Ising chain, with J₁, J₂, J₃, K, L and h

An infinite chain has spins σ = ±1. The energy is the sum over i of w = J₁σᵢ₋₁σᵢ + J₂σᵢ₋₂σᵢ + J₃σᵢ₋₃σᵢ + Kσᵢ₋₃σᵢ₋₂σᵢ₋₁σᵢ + Lσᵢ₋₄σᵢ₋₃σᵢ₋₁σᵢ − hσᵢ. Bound the least energy per site, E₀, over all sequences, for (J₁, J₂, J₃, K, L, h) = (2, −1, 1, 2, 1, 1) and (2, 1, 1, 2, −2, 2).

A sequence is a walk v → v′ on 16 states, the last four symbols, and w(x) is the cost of appending x. For any function u, u(v′) − u(v) telescopes, so E₀ ≥ min [w + u(v′) − u(v)] over all steps. Any cycle's mean cost is an upper bound, and the best u reaches the minimum mean cycle.

For (2, −1, 1, 2, 1, 1), no step is cheaper than appending + to +++−, so E₀ ≥ −2 − 1 + 1 − 2 − 1 − 1 = −6. Howard's policy iteration chooses one step p from each state, at first the cheapest. It keeps the best cycle, reroutes the states that miss it, and solves u(v) = w − (cycle mean) + u(v′) along p. The next round takes the steps of least w + u(v′). The table gives each round's p, after rerouting, and its u.

v | w(+) | w(−) | p₁ | u₁ | p₂ | u₂
++++ | 4 | −4 | − | −4/3 | − | −4/3
+++− | −6 | 6 | + | 0 | + | 0
++−+ | 2 | −2 | − | 10/3 | − | 10/3
++−− | 0 | 0 | + | 4 | − | 2/3
+−++ | −4 | 4 | + | −2/3 | + | −2/3
+−+− | −2 | 2 | + | 8/3 | + | 8/3
+−−+ | 2 | −2 | − | 4/3 | − | 4/3
+−−− | −4 | 4 | + | −2 | + | −2
−+++ | 2 | −2 | − | 2/3 | − | 2/3
−++− | −4 | 4 | + | 2 | + | 2
−+−+ | 0 | 0 | + | 2 | + | 2
−+−− | 2 | −2 | − | −4/3 | − | −4/3
−−++ | −2 | 2 | + | 4/3 | + | 4/3
−−+− | −4 | 4 | + | 2/3 | + | 2/3
−−−+ | 4 | −4 | − | −2/3 | − | −2/3
−−−− | −6 | 6 | + | −4 | + | −4

Gaps are relative to the full range of the energy per site, from the minimum to the maximum mean cycle, 26/3.
Round 1: repeating (+−+++−) gives E₀ ≤ −8/3. The worst step, ++−− → +−−−, gives E₀ ≥ −2 − 4 = −6, a gap of 38%.
Round 2: repeating (+−+++−) gives E₀ ≤ −8/3. Take u = u₂. Then no excess Δ = w + u(v′) − u(v) + 8/3 is negative:

v | u | Δ(+) | Δ(−)
++++ | −4/3 | 20/3 | 0
+++− | 0 | 0 | 28/3
++−+ | 10/3 | 2/3 | 0
++−− | 2/3 | 10/3 | 0
+−++ | −2/3 | 0 | 28/3
+−+− | 8/3 | 0 | 2/3
+−−+ | 4/3 | 14/3 | 0
+−−− | −2 | 0 | 14/3
−+++ | 2/3 | 8/3 | 0
−++− | 2 | 0 | 16/3
−+−+ | 2 | 0 | 10/3
−+−− | −4/3 | 22/3 | 0
−−++ | 4/3 | 0 | 16/3
−−+− | 2/3 | 0 | 14/3
−−−+ | −2/3 | 26/3 | 0
−−−− | −4 | 0 | 26/3

Δ vanishes along +−+− → −+−+ → +−++ → −+++ → +++− → ++−+ → +−+−, which repeats (+++−+−), so E₀ = (J₂ − J₁ − J₃ − K − L − h)/3 = −8/3. No other cycle ties. A cheapest fault, …(+++−+−) +++−+++−+− (+++−+−)…, pays 2/3 on ++−+ → +−++. Now vary h ≥ 0 alone. As E₀ is concave, certificates at the crossings and limits (not shown) prove the whole table.

a ground state | E₀ | range
(+++−+−−−+−) | −13/5 | 0 ≤ h ≤ 4/5
(+++−+−) | (−7 − h)/3 | 4/5 ≤ h ≤ 2
(+++−) | (−4 − h)/2 | 2 ≤ h ≤ 6
(++++−) | (−7 − 3h)/5 | 6 ≤ h ≤ 16
(+) | 5 − h | h ≥ 16

For (2, 1, 1, 2, −2, 2), no step is cheaper than appending + to +−−−, so E₀ ≥ −2 − 1 − 1 − 2 − 2 − 2 = −10.

v | w(+) | w(−) | p₁ | u₁ | p₂ | u₂ | p₃ | u₃
++++ | 2 | −2 | − | 1 | − | 8/3 | − | 8/3
+++− | −2 | 2 | + | 0 | + | 4/3 | + | 4/3
++−+ | −4 | 4 | + | −1 | + | 0 | + | 0
++−− | 0 | 0 | + | 10 | − | −4 | − | −4
+−++ | 0 | 0 | + | 0 | − | 2/3 | − | 2/3
+−+− | −4 | 4 | + | 2 | + | 10/3 | + | 10/3
+−−+ | 2 | −2 | − | 7 | + | 10/3 | + | 10/3
+−−− | −10 | 10 | + | −10 | + | −22/3 | + | −22/3
−+++ | 6 | −6 | − | −3 | − | −4/3 | − | −4/3
−++− | −6 | 6 | + | −4 | + | −8/3 | + | −8/3
−+−+ | 0 | 0 | + | 3 | + | 4 | + | 4
−+−− | −4 | 4 | + | 6 | − | 0 | − | 0
−−++ | −4 | 4 | + | −4 | + | −2 | + | −2
−−+− | 0 | 0 | + | 6 | + | 22/3 | − | 10/3
−−−+ | −2 | 2 | + | −3 | + | −2/3 | + | −2/3
−−−− | −6 | 6 | + | −6 | + | −10/3 | + | −10/3

Gaps are relative to the full range, 28/3.
Round 1: repeating (+++−) gives E₀ ≤ −3. The worst step, ++−− → +−−−, gives E₀ ≥ −10 − 10 = −20, a gap of 182%.
Round 2: repeating (+−+) gives E₀ ≤ −10/3. The worst step, −−+− → −+−−, gives E₀ ≥ −22/3, a gap of 43%.
Round 3: repeating (+−+) gives E₀ ≤ −10/3. Take u = u₃. Then no excess Δ = w + u(v′) − u(v) + 10/3 is negative:

v | u | Δ(+) | Δ(−)
++++ | 8/3 | 16/3 | 0
+++− | 4/3 | 0 | 0
++−+ | 0 | 0 | 32/3
++−− | −4 | 32/3 | 0
+−++ | 2/3 | 4/3 | 0
+−+− | 10/3 | 0 | 4
+−−+ | 10/3 | 0 | 4/3
+−−− | −22/3 | 0 | 52/3
−+++ | −4/3 | 40/3 | 0
−++− | −8/3 | 0 | 8
−+−+ | 4 | 0 | 8/3
−+−− | 0 | 8/3 | 0
−−++ | −2 | 0 | 20/3
−−+− | 10/3 | 4 | 0
−−−+ | −2/3 | 0 | 28/3
−−−− | −10/3 | 0 | 28/3

Δ vanishes along −++− → ++−+ → +−++ → −++−, which repeats (++−), so E₀ = (3J₃ + 3L − J₁ − J₂ − K − h)/3 = −10/3. The only other such cycle, (+++−−−), shares no state with it, so there is no residual entropy. Now vary h ≥ 0 alone.

a ground state | E₀ | range
(+++−−−) | −10/3 | 0 ≤ h ≤ 2
(++−) | (−8 − h)/3 | 2 ≤ h ≤ 4
(+++−) | (−4 − h)/2 | 4 ≤ h ≤ 12
(+) | 4 − h | h ≥ 12